Ground-state bootstrap of three coupled Kerr oscillators

Bosonic modes a, b and c have, with no cut-off on the number of quanta,
  H = a†²a² − a†a + b†²b² − b†b + c†²c² − c†c − (a†b + b†a) − (b†c + c†b) − (a†c + c†a).
Bound its lowest eigenvalue E₀ on both sides.

Bounds, including derived ones, are rounded outwards (lower ones down, upper ones up). Widths, growth factors and percentages come from the printed numbers.

H conserves a†a + b†b + c†c. Means are taken in a ground state, averaged over all phase rotations that fix H, (b, c) → (c, b), (a, b) → (b, a) and complex conjugation, so they are real. The equations of motion are
  [a, H] = 2a†a² − a − b − c
  [b, H] = 2b†b² − a − b − c
  [c, H] = 2c†c² − a − b − c
No operator lowers the ground energy, so ⟨O†[H, O]⟩ ≥ 0:
  O = a: −2⟨a†²a²⟩ + ⟨a†a⟩ + ⟨b†a⟩ + ⟨c†a⟩ ≥ 0
  O = a†: 2⟨a†²a²⟩ + 3⟨a†a⟩ − ⟨b†a⟩ − ⟨c†a⟩ − 1 ≥ 0
  O = a†a: ⟨b†a⟩ + ⟨c†a⟩ ≥ 0
  O = a†b: 2⟨a†²b†a²b⟩ − 2⟨a†b†²ab²⟩ + ⟨a†b†a²⟩ + 4⟨a†b†ab⟩ + ⟨a†c†ab⟩ − ⟨b†²ab⟩ − ⟨b†c†ab⟩ − 2⟨b†²b²⟩ + ⟨b†a⟩ + ⟨c†b⟩ ≥ 0

With squares only, the optimum has ⟨(a†a + b†b + c†c − 5)(a†a + b†b + c†c − 6)⟩ = −0.11, which no whole number of quanta allows. Imposing the sign of such products, near the mean numbers that diagonalization gives for the Kerr modes and their total, closes 2.8% of its distance from the best upper bound found below.

By themselves, squares O†O with O above degree 2 add nothing, since their leading terms can't cancel. They count in the rows that impose both ⟨O†O⟩ ≥ 0 and ⟨O†[H, O]⟩ ≥ 0, which do not use the products. The table has the least and greatest ⟨H⟩ that the constraints allow, for all O up to a degree, from exactly checked semidefinite duals. The width between them is relative to 2.47, the best upper bound's gain over the best coherent state, whose energy is about −6.75.

constraints | free moments | lower | upper | width | seconds
squares only | 8 | −9.3826 | none | — | 0.09
squares and such products | 8 | −9.3780 | none | — | 0.2
both, degree 2 | 15 | −9.375 | −2.03 | 3.0 | 0.2
both, degree 3 | 35 | −9.302 | −8.06 | 0.50 | 0.6
both, degree 4 | 65 | −9.291 | −9.196 | 0.038 | 3

A trial state with 18 oscillator states a mode gives E₀ ≤ −9.220. With constraints left out at degree 4, each bound's distance from the opposite end of the best interval, [−9.291, −9.220], grows by the factor in brackets:

restriction | lower | upper
O above degree 2 only annihilates | −9.374 (×2.2) | −2.92 (×67)
O above degree 2 has at most one creation operator | −9.292 (×1.0) | −3.46 (×61)
no O above degree 2 mixes modes | −9.34 (×1.7) | −4.31 (×52)
⟨O†[H, O]⟩ ≥ 0 only to degree 3, stationarity kept | −9.292 (×1.0) | −9.159 (×1.4)
⟨O†O⟩ only to degree 3 | −9.292 (×1.0) | −9.09 (×2.1)

With ⟨H⟩ at most the trial state's energy, the constraints bound other means, beside uncertified values.

mean of | certified at degree 4 | an optimum with squares only
a†a | [1.66, 1.99] | 1.83
a†²a² | [1.73, 2.64] | 2.14
a†b + b†a | [3.14, 3.74] | 3.44
a†b†ab | [2.4, 3.6] | 3.04

The best coherent state, rounded to a = 1.2, b = 1.2 and c = 1.2, gives E₀ ≤ −6.739. On the Fock states |1, 2, 2⟩, |1, 3, 1⟩, |2, 1, 2⟩, |2, 2, 1⟩, |3, 1, 1⟩,
  H = [−1, −√6, −2, −2, 0; −√6, 1, 0, −√6, 0; −2, 0, −1, −2, −√6; −2, −√6, −2, −1, −√6; 0, 0, −√6, −√6, 1],
and the vector (0.83, 0.56, 0.83, 1, 0.56) gives E₀ ≤ −7.0. The ratio ⟨a†²a²⟩/⟨a†a⟩² is in [0.43, 0.96], so the number distribution is narrower than Poisson's.